Free energy of the three-state Potts antiferromagnet on the maple-leaf lattice with two types of bond

The infinite maple-leaf lattice has sites A to F in each cell (x,y). With a bare letter meaning cell 0, the bonds of type 1 are the translates of A–B, A–C, A–F(0,−1), B–C, B–E(−1,0), C–D, D–E, D–F and E–F; those of type 2 are the translates of A–D, A–E(0,−1), B–D(−1,0), B–F(0,−1), C–E(−1,0) and C–F. Each site has one of the colours a, b, c, and δᵢⱼ is 1 for equal colours and 0 otherwise. The Boltzmann weight has a factor (2/5)^δᵢⱼ for each bond of type 1 and (1/2)^δᵢⱼ for each bond of type 2. Z sums these weights on a box of N sites with free boundaries. Bound p = lim (ln Z)/N, which is −βf per site.

Bounds are rounded outwards (lower ones down, upper ones up). Gaps and percentages come from the printed numbers.

The best product state found is uniform. By Gibbs–Bogoliubov, p is at least any state's entropy plus its mean log weight, here ln 3 + (1/2) ln(2/5) + (1/3) ln(1/2), so p ≥ 0.4094.

Order the sites by y, then x, then letter, and write the weight as a product of one factor W per site, which depends on that site and on a few earlier ones, its shield. Summing over the last site turns its W into a number R(shield), and so on backwards, so each site multiplies Z by between min R and max R. Moving a positive factor from some sites in one W to their translates in another leaves p unchanged, and can make R more even. Each site is numbered 0, and its shield 1, 2, … is the first k of its list, but always includes those before the semicolon, with which it interacts.
A: F(0,−1), E(0,−1); E(−1,0), D(−1,0), F(1,−1), E(1,−1), F(2,−1)
B: A, E(−1,0), D(−1,0), F(0,−1); F(1,−1), E(1,−1), F(−1,0)
C: B, A, E(−1,0); F(1,−1), E(1,−1), F(−1,0), F(2,−1)
D: C, A; F(1,−1), E(1,−1), F(2,−1), F(−1,0), E(−1,0)
E: D; F(1,−1), C, E(1,−1), F(2,−1), F(−1,0), E(−1,0)
F: E, D, C; F(−1,0), E(−1,0), F(2,−1), F(−2,0)
Shield states are listed up to permuting the colours.

With nothing moved, only the sites that interact with site 0 matter.
A: W = (2/5)^δ₀₁ · (1/2)^δ₀₂, so R(aa) = 1/5 + 2 = 11/5, R(ab) = 2/5 + 1/2 + 1 = 19/10.
B: W = (2/5)^(δ₀₁ + δ₀₂) · (1/2)^(δ₀₃ + δ₀₄), so R(aaaa) = 1/25 + 2 = 51/25, R(aaab) = R(aaba) = 79/50, R(aabb) = 141/100, R(aabc) = 29/25, R(abaa) = R(abbb) = 3/2, R(abab) = R(abba) = 7/5, R(abcc) = 2×2/5 + 1/4 = 21/20, and otherwise R = 11/10.
C: W = (2/5)^(δ₀₁ + δ₀₂) · (1/2)^δ₀₃, so R(aaa) = 2/25 + 2 = 52/25, R(aab) = 4/25 + 1/2 + 1 = 83/50, R(aba) = R(abb) = 1/5 + 2/5 + 1 = 8/5, R(abc) = 2×2/5 + 1/2 = 13/10.
D: W = (2/5)^δ₀₁ · (1/2)^δ₀₂, so R(aa) = 1/5 + 2 = 11/5, R(ab) = 2/5 + 1/2 + 1 = 19/10.
E: W = (2/5)^δ₀₁, and R = 2/5 + 2 = 12/5 always.
F: W = (2/5)^(δ₀₁ + δ₀₂) · (1/2)^δ₀₃, so R(aaa) = 2/25 + 2 = 52/25, R(aab) = 4/25 + 1/2 + 1 = 83/50, R(aba) = R(abb) = 1/5 + 2/5 + 1 = 8/5, R(abc) = 2×2/5 + 1/2 = 13/10.
Hence 19/10 × 21/20 × 13/10 × 19/10 × 12/5 × 13/10 ≤ e^(6p) ≤ 11/5 × 51/25 × 52/25 × 11/5 × 12/5 × 52/25, and 0.455 ≤ p ≤ 0.772.

At k = 1, move factors from 1,2 of A to 0,1 of F; 1,4 of B to 0,1 of A; 2,3 of B to 0,1 of E; 1,2 of C to 0,1 of B; 1,3 of C to 0,2 of B; 1,2 of D to 0,2 of C and 1,2 of F to 0,1 of E.
A: W = (2/5)^δ₀₁ · (1/2)^δ₀₂ · (7/8)^δ₁₂ · (6/5)^δ₀₁, so R(aa) = 21/100 + 2×7/8 = 49/25, R(ab) = 12/25 + 1/2 + 1 = 99/50.
B: W = (2/5)^(δ₀₁ + δ₀₂) · (1/2)^(δ₀₃ + δ₀₄) · (5/6)^(δ₁₄ + δ₂₃) · (5/4)^(δ₀₁ + δ₀₂), so R(aaaa) = 25/576 + 2×25/36 = 275/192, R(aabb) = R(abab) = 2×1/4 + 1 = 3/2, R(aabc) = R(abac) = R(abcb) = R(abcc) = 1/4 + 2×1/2 = 5/4, R(abba) = R(abbc) = R(abca) = 2×25/144 + 25/36 = 25/24, and otherwise R = 65/48.
C: W = (2/5)^(δ₀₁ + δ₀₂) · (1/2)^δ₀₃ · (4/5)^(δ₁₂ + δ₁₃) · (7/6)^δ₀₂, so R(aaa) = 0.060 + 2×0.640 = 1.340, R(aab) = 0.149 + 0.400 + 0.800 = 1.349, R(aba) = 0.160 + 0.373 + 0.800 = 1.333, R(abb) = 0.400 + 0.233 + 1 = 1.633, R(abc) = 0.400 + 0.467 + 0.500 = 1.367.
D: W = (2/5)^δ₀₁ · (1/2)^δ₀₂ · (6/7)^δ₁₂, so R(aa) = 6/35 + 2×6/7 = 66/35, R(ab) = 2/5 + 1/2 + 1 = 19/10.
E: W = (2/5)^δ₀₁ · (6/5)^δ₀₁ · (5/4)^δ₀₁, and R = 3/5 + 2 = 13/5 always.
F: W = (2/5)^(δ₀₁ + δ₀₂) · (1/2)^δ₀₃ · (8/7)^δ₀₁ · (4/5)^δ₁₂, so R(aaa) = 64/875 + 2×4/5 = 1464/875, R(aab) = 128/875 + 2/5 + 4/5 = 1178/875, R(aba) = 8/35 + 2/5 + 1 = 57/35, R(abb) = 16/35 + 1/5 + 1 = 58/35, R(abc) = 16/35 + 2/5 + 1/2 = 19/14.
Hence, rounding outwards, 49/25 × 25/24 × 1.333 × 66/35 × 13/5 × 1178/875 ≤ e^(6p) ≤ 99/50 × 3/2 × 1.634 × 19/10 × 13/5 × 1464/875, and 0.481 ≤ p ≤ 0.616.

Next, arbitrary moved factors are optimized for each side separately, the lower one by a local search. The upper bound is then the Markov entropy decomposition, which replaces the entropy per site by that of a site given its shield. Gaps are relative to Δ = p − 0.4094, the gain over uniformly random states, which is 0.141 at the midpoint of the best bounds.
k | shield states | p ≥ | p ≤ | gap/Δ | time
1 | 29 | 0.511 | 0.606 | 67% | 0.1 s
2 | 30 | 0.511 | 0.606 | 67% | 0.1 s
3 | 39 | 0.533 | 0.566 | 23% | 0.1 s
4 | 84 | 0.5484 | 0.5523 | 2.8% | 0.2 s
5 | 246 | 0.55011 | 0.55108 | 0.69% | 0.2 s
6 | 732 | 0.55033 | 0.55075 | 0.30% | 0.6 s
7 | 2,190 | 0.55048 | 0.55061 | 0.092% | 6 s

The Bethe approximation, 0.5816, lies 22% of Δ above the best upper bound. At k = 5, the upper bound is 0.772 with nothing moved, no better with one-site factors, 0.5626 with pairs, 0.55134 with triples and 0.55108 with four-site factors, as with all factors.

The local distribution that attains the k = 7 upper bound has, uncertified, ⟨δᵢⱼ⟩ = 0.207 on type 1 and ⟨δᵢⱼ⟩ = 0.223 on type 2, against 0.333 and 0.333 in the product state. With the weight (1/2)^(δᵢⱼ) changed to w^(δᵢⱼ), the bounds on p are these.
w | product state ≥ | k = 5 ≥ | k = 5 ≤
1/5 | 0.185 | 0.402 | 0.414
1/3 | 0.274 | 0.4713 | 0.4756
2/5 | 0.335 | 0.5037 | 0.5062
1/2 | 0.409 | 0.55011 | 0.55108
3/5 | 0.470 | 0.59422 | 0.59456
2/3 | 0.505 | 0.62254 | 0.62269
4/5 | 0.566 | 0.676875 | 0.676895